Temple and Schur bounds for Ni₅ as a ring of 5 with second-neighbour bonds

All 5 sites are Ni²⁺ (s = 1). H = Σ J Sᵢ·Sⱼ over 10 bonds (model values, cm⁻¹):
J = 12 on 1–2, 4–5
J = 9 on 2–4
J = 8 on 1–3, 1–5, 2–3, 3–4, 3–5
J = 4 on 1–4, 2–5
Bound E(S), the lowest energy of total spin S, and find the ground state's spin.

Bounds are rounded outwards (lower ones down, upper ones up), and the squared elements w and the terms of Schur's sum are rounded up. Errors and differences come from the printed numbers.

With S(…) summing spins, H is H₀ = 4 S₁·S₄ + 4 S₂·S₅ + 9 S(1,4)·S(2,5) + 8 S(1,2,4,5)·S₃ plus V = 3 S₁·S₂ − S₁·S₅ + 3 S₄·S₅. If S(1,4), S(2,5) and S(1,2,4,5) have spins a, b and c, H₀ has Kambe's levels ε = −2.5 a(a+1) − 2.5 b(b+1) + 0.5 c(c+1) + 4 S(S+1) − 24. Piece by piece,
  3 S₁·S₂ ≥ −3×1×(1 + 1) = −6
  −S₁·S₅ ≥ −1×1 = −1
  3 S₄·S₅ ≥ −3×1×(1 + 1) = −6
So V ≥ −6 − 1 − 6 = −13.

By Weyl, a sector's nth level is at least its nth ε − 13; ρ is this bound for n = 2. Its first Kambe state has ⟨H⟩ = η ≥ E, where each bond of V adds J × projection factors × the dot product of the groups it joins. V's squared elements w to other states follow from 6j symbols, and only nonzero ones are listed. Temple gives E ≥ η − Σw/(ρ − η) if η < ρ. The Schur complement gives E ≥ L if L < ρ and Σ w/(ε − 13 − L) ≤ η − L.

S = 0, 6 multiplets: (a, b, c) = (2, 2, 1) at ε = −53, (1, 2, 1) at −43, (2, 1, 1) at −43, (1, 1, 1) at −33, …
  η = −53 + 3×(1/2)×(1/2)×(−5) − 1×(1/2)×(1/2)×(−5) + 3×(1/2)×(1/2)×(−5) = −59.25, and ρ = −56.
  To (1, 2, 1) at −43: w = (3 − 1 − 3)²×3/16 = 0.1875
  To (2, 1, 1) at −43: w = (3 + 1 − 3)²×3/16 = 0.1875
  To (1, 1, 1) at −33: w = (3 + 1 + 3)²×5/16 < 15.313
  Temple: E ≥ −59.25 − 15.688/3.25 ≥ −64.078.
  Schur: L = −60.399 works, as 0.1875/4.399 + 0.1875/4.399 + 15.313/14.399 ≤ 0.04263 + 0.04263 + 1.06348 = 1.14874 ≤ 1.149.

S = 1, 15 multiplets: (a, b, c) = (2, 2, 0) at ε = −46, (2, 2, 1) at −45, (2, 2, 2) at −43, (1, 2, 1) at −35, …
  η = −46 + 3×(1/2)×(1/2)×(−6) − 1×(1/2)×(1/2)×(−6) + 3×(1/2)×(1/2)×(−6) = −53.5, and ρ = −58.
  To (1, 1, 0) at −26: w = (3 + 1 + 3)²×5/12 < 20.42
  Temple fails, as η ≥ ρ.
  Schur: L = −58.001 works, as 20.42/19.001 ≤ 1.0747 ≤ 4.501. Only L < ρ stops L from rising, although V doesn't couple the first state to the second.

Diagonalization certifies −59.8856 ≤ E(0) ≤ −59.8855. Errors from that upper end, relative to η − E ≈ −59.25 + 59.8855 = 0.6355, with Schur and Ritz keeping the lowest Kambe states exactly:
  Weyl: ≥ −66 (962%)
  Temple: ≥ −64.078 (660%)
  1 state: ≥ −60.399 (81%), ≤ −59.25 (100%)
  3 states: ≥ −60.359 (75%), ≤ −59.278 (95.6%)
  4 states: ≥ −59.8900 (0.71%), ≤ −59.8813 (0.66%)
Second-order perturbation theory, −59.25 − 0.1875/10 − 0.1875/10 − 15.313/20 ≈ −60.053, is too low by 26% of η − E.

For other spins Weyl gives E(2) ≥ −42 from (2, 2, 1), E(3) ≥ −16 from (2, 2, 2), E(4) ≥ 19 from (2, 2, 3), and no less for the rest. So S = 0 is lowest, by between −58.001 + 59.8855 = 1.8845 and −53.5 + 59.8856 = 6.3856 cm⁻¹.